A one-dimensional cluster A₃B₃ with contact forces

The real line holds three bosons A of mass 1 and three bosons B of mass 2. H = Σpᵢ²/2mᵢ + Σgᵢⱼδ(xᵢ − xⱼ) over 15 pairs (ħ = 1), where g(AA) = −2, g(AB) = −1 and g(BB) = −3. Is A₃B₃ stable, and where is the bottom E of its spectrum?

Decimal bounds, including those on the margin of stability, are rounded outwards (lower ones down, upper ones up). Percentages come from the printed bounds.

A pair of reduced mass μ has the cusp exp(−κ|x|), with κ = −μg: κ(AA) = 2 × 1/2 = 1, κ(AB) = 1 × 2/3 = 2/3 and κ(BB) = 3 × 1 = 3. So A₂ is bound at −½ × 1 × 2 = −1, AB is bound at −½ × 2/3 × 1 = −1/3 and B₂ is bound at −½ × 3 × 3 = −9/2.

Hall–Post: the internal kinetic energy is the sum of the pairs' relative ones with weights (mᵢ + mⱼ)/9, and each weight divides that pair's energy. That gives E ≥ −3 × 1/(2/9) − 9 × (1/3)/(1/3) − 3 × (9/2)/(4/9) = −423/8 = −52.8750.

Barta: E is at least the least Hψ/ψ of any positive ψ. The product ψ of the 15 cusps cancels every δ, and decays in each gap at the rate a = Σκ of the pairs spanning it. With vᵢ = −∂ᵢ ln ψ/mᵢ, the ten orderings up to reflection have
ordering | a | v | Hψ/ψ = −Σ½mv² | probability, rounded to sum to 1
AAABBB | 4, 6, 6, 10, 8 | −4, −2, 0, −2, 1, 4 | −31 | 0.2118
AABABB | 4, 6, 34/3, 10, 8 | −4, −2, −8/3, 4/3, 1, 4 | −35 | 0.1121
AABBAB | 4, 6, 34/3, 32/3, 8 | −4, −2, −8/3, 1/3, 8/3, 4 | −331/9 | 0.1051
AABBBA | 4, 6, 34/3, 32/3, 4 | −4, −2, −8/3, 1/3, 10/3, 4 | −109/3 | 0.2103
ABAABB | 4, 32/3, 34/3, 10, 8 | −4, −10/3, −2/3, 4/3, 1, 4 | −335/9 | 0.0631
ABABAB | 4, 32/3, 34/3, 32/3, 8 | −4, −10/3, −2/3, 1/3, 8/3, 4 | −39 | 0.0591
ABABBA | 4, 32/3, 34/3, 32/3, 4 | −4, −10/3, −2/3, 1/3, 10/3, 4 | −347/9 | 0.1183
ABBAAB | 4, 32/3, 34/3, 32/3, 8 | −4, −10/3, −1/3, 2/3, 8/3, 4 | −39 | 0.0591
BAAABB | 8, 32/3, 34/3, 10, 8 | −4, −8/3, −2/3, 4/3, 1, 4 | −113/3 | 0.0315
BAABAB | 8, 32/3, 34/3, 32/3, 8 | −4, −8/3, −2/3, 1/3, 8/3, 4 | −355/9 | 0.0296
The least value, in BAABAB, proves E ≥ −355/9 ≥ −39.4445. The probabilities go as 1/Πa, and averaging with their unrounded values gives E ≤ −294809/8219 ≤ −35.8692.

The v need not be a gradient. Squaring ∂ᵢ + mᵢvᵢ proves E ≥ −max Σ½mv² whenever the separation speeds of two neighbours, before and after their exchange, add up to at least −2g: 4 for AA, 2 for AB and 6 for BB. The optimum rounds to this, with v reversed and negated in mirror images.
ordering | v | Σ½mv²
AAABBB | −4.5, −2.5, −0.5, −1.75, 1.25, 4.25 | 36.0625
AABABB | −4.3, −2.3, −2.38, 0.87, 1.12, 4.12 | 36.16165
AABBAB | −4.21, −2.21, −2.46, 0.54, 2.29, 3.97 | 36.03025
AABBBA | −4.1, −2.1, −2.59, 0.41, 3.41, 3.73 | 36.07075
ABAABB | −4.08, −3.06, −0.98, 1.02, 1.04, 4.04 | 36.0904
ABABAB | −3.98, −3.1, −0.85, 0.43, 2.41, 3.89 | 36.1125
ABABBA | −3.87, −3.2, −0.71, 0.29, 3.29, 3.81 | 36.14675
ABBAAB | −3.92, −3.2, −0.2, 0.52, 2.52, 3.85 | 36.0961
BAAABB | −3.78, −2.8, −0.8, 1.2, 0.98, 3.98 | 36.0492
BAABAB | −3.78, −2.66, −0.66, 0.34, 2.56, 3.84 | 36.182
In AABBBA, for instance, AA has 2 × 2 = 4, AB has −0.49 + 2.49 = 2 with ABABBA, BB has 2 × 3 = 6 and BA has 0.32 + 1.68 = 2 with AABBAB. Hence E ≥ −36.182.

For an upper bound, let the rate in a gap depend freely on the two groups that it separates: a = 4 for A–A₂B₃, 8.1 for B–A₃B₂, 6.3 for A₂–AB₃, 10.6 for AB–A₂B₂, 10.4 for B₂–A₃B, 6.9 for A₃–B₃ and 11.3 for A₂B–AB₂.
ordering | probability | v | Σ½mv² | contacts Σga
AAABBB | 0.1794 | −4, −2.3, −0.6, −1.75, 1.15, 4.05 | 31.61 | −8 − 12.6 − 6.9 − 31.2 − 24.3 = −83
AABABB | 0.1095 | −4, −2.3, −2.5, 0.9, 1.15, 4.05 | 35.03 | −8 − 6.3 − 11.3 − 10.4 − 24.3 = −60.3
AABBAB | 0.1075 | −4, −2.3, −2.5, 0.35, 2.5, 4.05 | 36.55 | −8 − 6.3 − 33.9 − 10.6 − 8.1 = −66.9
AABBBA | 0.2176 | −4, −2.3, −2.5, 0.35, 3.3, 4 | 35.91 | −8 − 6.3 − 33.9 − 31.8 − 4 = −84
ABAABB | 0.0651 | −4, −3.3, −0.7, 0.9, 1.15, 4.05 | 37.27 | −4 − 10.6 − 22.6 − 10.4 − 24.3 = −71.9
ABABAB | 0.0639 | −4, −3.3, −0.7, 0.35, 2.5, 4.05 | 38.79 | −4 − 10.6 − 11.3 − 10.6 − 8.1 = −44.6
ABABBA | 0.1294 | −4, −3.3, −0.7, 0.35, 3.3, 4 | 38.15 | −4 − 10.6 − 11.3 − 31.8 − 4 = −61.7
ABBAAB | 0.0639 | −4, −3.3, −0.35, 0.7, 2.5, 4.05 | 38.79 | −4 − 31.8 − 11.3 − 21.2 − 8.1 = −76.4
BAAABB | 0.0322 | −4.05, −2.5, −0.7, 0.9, 1.15, 4.05 | 37.90 | −8.1 − 21.2 − 22.6 − 10.4 − 24.3 = −86.6
BAABAB | 0.0315 | −4.05, −2.5, −0.7, 0.35, 2.5, 4.05 | 39.42 | −8.1 − 21.2 − 11.3 − 10.6 − 8.1 = −59.3
The unrounded entries give E ≤ −35.9864, and sums of 3, 8 and 24 such functions, which lack in–out correlation between identical particles, give −36.0013, −36.0170 and −36.0210 (1.1 s).

Against E ≤ −36.0210, relative gaps are 47% for Hall–Post, 9.5% for Barta and 0.20% for the unrounded v, whose bound is −36.0939 (40 ms). Uncertified, the optimum's multipliers (and the trial state) give probability 0.225 (0.217) to AABBBA, 0.156 (0.173) to AAABBB and 0.136 (0.129) to ABABBA, the trial state's three likeliest orderings, while ⟨δ⟩ is 2.06 (2.04) for AA, 2.32 (2.32) for AB and 4.33 (4.32) for BB.

The same bound on the fragments gives thresholds of at least −26.6083 for A + A₂B₃, −22 for A₃ + B₃, at least −21.8793 for A₂ + AB₃, at least −15.7887 for B + A₃B₂, at least −11.0009 for B₂ + A₃B, at least −9.5754 for AB + A₂B₂ and at least −7.9605 for A₂B + AB₂. So A₃B₃ is stable, by at least 9.4127, or about 26% of |E|.